Ground-state bootstrap of two coupled Kerr oscillators with one-photon driving

Bosonic modes a and b have, with no cut-off on the number of quanta,
  H = a†²a² − 3(a† + a) + b†²b² − 3(b† + b) + a†b†ab + (a†b†a + a†ab).
Bound its lowest eigenvalue E₀ on both sides.

Bounds, including derived ones, are rounded outwards (lower ones down, upper ones up). Widths and growth factors come from the printed numbers, and keep two significant digits.

Means are taken in a ground state, averaged over complex conjugation, so they are real. The equations of motion are
  [a, H] = 2a†a² + b†ab + b†a + ab − 3
  [b, H] = a†ab + 2b†b² + a†a − 3
Stationarity, ⟨[O, H]⟩ = 0, gives
  O = a: 2⟨a†a²⟩ + ⟨b†ab⟩ + ⟨ab⟩ + ⟨b†a⟩ − 3 = 0
  O = b: ⟨a†ab⟩ + 2⟨b†b²⟩ + ⟨a†a⟩ − 3 = 0
  O = a²: 4⟨a†a³⟩ + 2⟨b†a²b⟩ + 2⟨a²b⟩ + 2⟨b†a²⟩ + 2⟨a²⟩ − 6⟨a⟩ = 0
  O = a†b: −⟨a†b†a²⟩ + ⟨b†²ab⟩ + ⟨a†a²⟩ − ⟨b†ab⟩ − ⟨b†²a⟩ − 3⟨a⟩ + 3⟨b⟩ = 0
  O = ab: 3⟨a†a²b⟩ + 3⟨b†ab²⟩ + ⟨a†a²⟩ + ⟨ab²⟩ + ⟨b†ab⟩ + ⟨ab⟩ − 2⟨a⟩ − 3⟨b⟩ = 0
No operator lowers the ground energy, so ⟨O†[H, O]⟩ ≥ 0:
  O = a: −2⟨a†²a²⟩ − ⟨a†b†ab⟩ − 2⟨a†ab⟩ + 3⟨a⟩ ≥ 0
  O = a†: 2⟨a†²a²⟩ + ⟨a†b†ab⟩ + 2⟨a†ab⟩ + 4⟨a†a⟩ + ⟨b†b⟩ − 3⟨a⟩ + 2⟨b⟩ ≥ 0
  O = b: −⟨a†b†ab⟩ − 2⟨b†²b²⟩ − ⟨a†ab⟩ + 3⟨b⟩ ≥ 0
  O = b†: ⟨a†b†ab⟩ + 2⟨b†²b²⟩ + ⟨a†ab⟩ + ⟨a†a⟩ + 4⟨b†b⟩ − 3⟨b⟩ ≥ 0
  O = a†a: 3⟨a⟩ ≥ 0
  O = a†b: ⟨a†²b†a²b⟩ − ⟨a†b†²ab²⟩ − ⟨a†²a²b⟩ + 2⟨a†b†ab²⟩ + 2⟨a†b†ab⟩ − ⟨b†²b²⟩ + ⟨a†ab⟩ − 3⟨b†ab⟩ + 2⟨b†b²⟩ + 3⟨b⟩ ≥ 0

For a short certificate, H equals −8.03 + v†Gv, where the positive pivots of G's Gaussian elimination show that it is a sum of squares:
  v = (b†b, a†a, b, a, b†, a†, 1), G = [1, 0.5, 0.5604, 0.1165, −0.5604, −0.1165, −1.407; 0.5, 1, 0.9784, 0.4451, 0.0216, −0.4451, −2.171; 0.5604, 0.9784, 1.3245, 0.0566, 0, −0.4085, −2.281; 0.1165, 0.4451, 0.0566, 3.1051, 0.4085, 0, −3.244; −0.5604, 0.0216, 0, 0.4085, 0.4895, −0.0566, −0.1586; −0.1165, −0.4451, −0.4085, 0, −0.0566, 0.2369, 0.6891; −1.407, −2.171, −2.281, −3.244, −0.1586, 0.6891, 7.3036], pivots ≈ 1.0, 0.75, 0.36, 2.5, 0.0017, 0.0019, 0.014
So E₀ ≥ −8.03.

By themselves, squares O†O with O above degree 2 add nothing, since their leading terms can't cancel. They count in the rows that impose both ⟨O†O⟩ ≥ 0 and ⟨O†[H, O]⟩ ≥ 0. The table has the least and greatest ⟨H⟩ that the constraints allow, for all O up to a degree, from exactly checked semidefinite duals. The width between them is relative to 0.440, the best upper bound's gain over the best coherent state, whose energy is about −7.499.

constraints | free moments | lower | upper | width | seconds
squares only | 37 | −7.93910 | none | — | 0.03
both, degree 2 | 52 | −7.93910 | −7.884 | 0.13 | 0.09
both, degree 3 | 121 | −7.938724400 | −7.93872413 | 6.1×10⁻⁷ | 1

A trial state with 30 oscillator states a mode gives E₀ ≤ −7.938724370. With constraints left out at degree 3, each bound's distance from the opposite end of the best interval, [−7.938724400, −7.938724370], grows by the factor in brackets:

restriction | lower | upper
O above degree 2 only annihilates | −7.93888 (×5200) | −7.93797 (×2800)
O above degree 2 has at most one creation operator | −7.9387316 (×240) | −7.93861 (×420)
no O above degree 2 mixes modes | −7.93885 (×4200) | −7.9375 (×4500)
⟨O†[H, O]⟩ ≥ 0 only to degree 2, stationarity kept | −7.93872466 (×9.7) | −7.938639 (×320)
⟨O†O⟩ only to degree 2 | −7.93885 (×4200) | −7.93858 (×530)

With ⟨H⟩ at most the trial state's energy, the constraints bound other means, beside uncertified values.

mean of | certified at degree 3 | an optimum with squares only
a†a | [0.61107, 0.61108] | 0.61
b†b | [1.08422, 1.08423] | 1.08
a†²a² | [0.29663, 0.29664] | 0.30
a† + a | [1.52781, 1.52782] | 1.53
a†² + a² | [1.00077, 1.00078] | 1.00
a†b + b†a | [1.62560, 1.62562] | 1.63
a†b† + ab | [1.26638, 1.26639] | 1.27
a†b†ab | [0.49717, 0.49718] | 0.50

The best coherent state, rounded to a = 0.7 and b = 1, gives E₀ ≤ −7.489. The ratio ⟨a†²a²⟩/⟨a†a⟩² is in [0.7943, 0.7945], so the number distribution is narrower than Poisson's. The variance of a + a† is in [0.8886, 0.8888], below the vacuum's 1. The covariance of a†a and b†b is negative, in [−0.16539, −0.16535].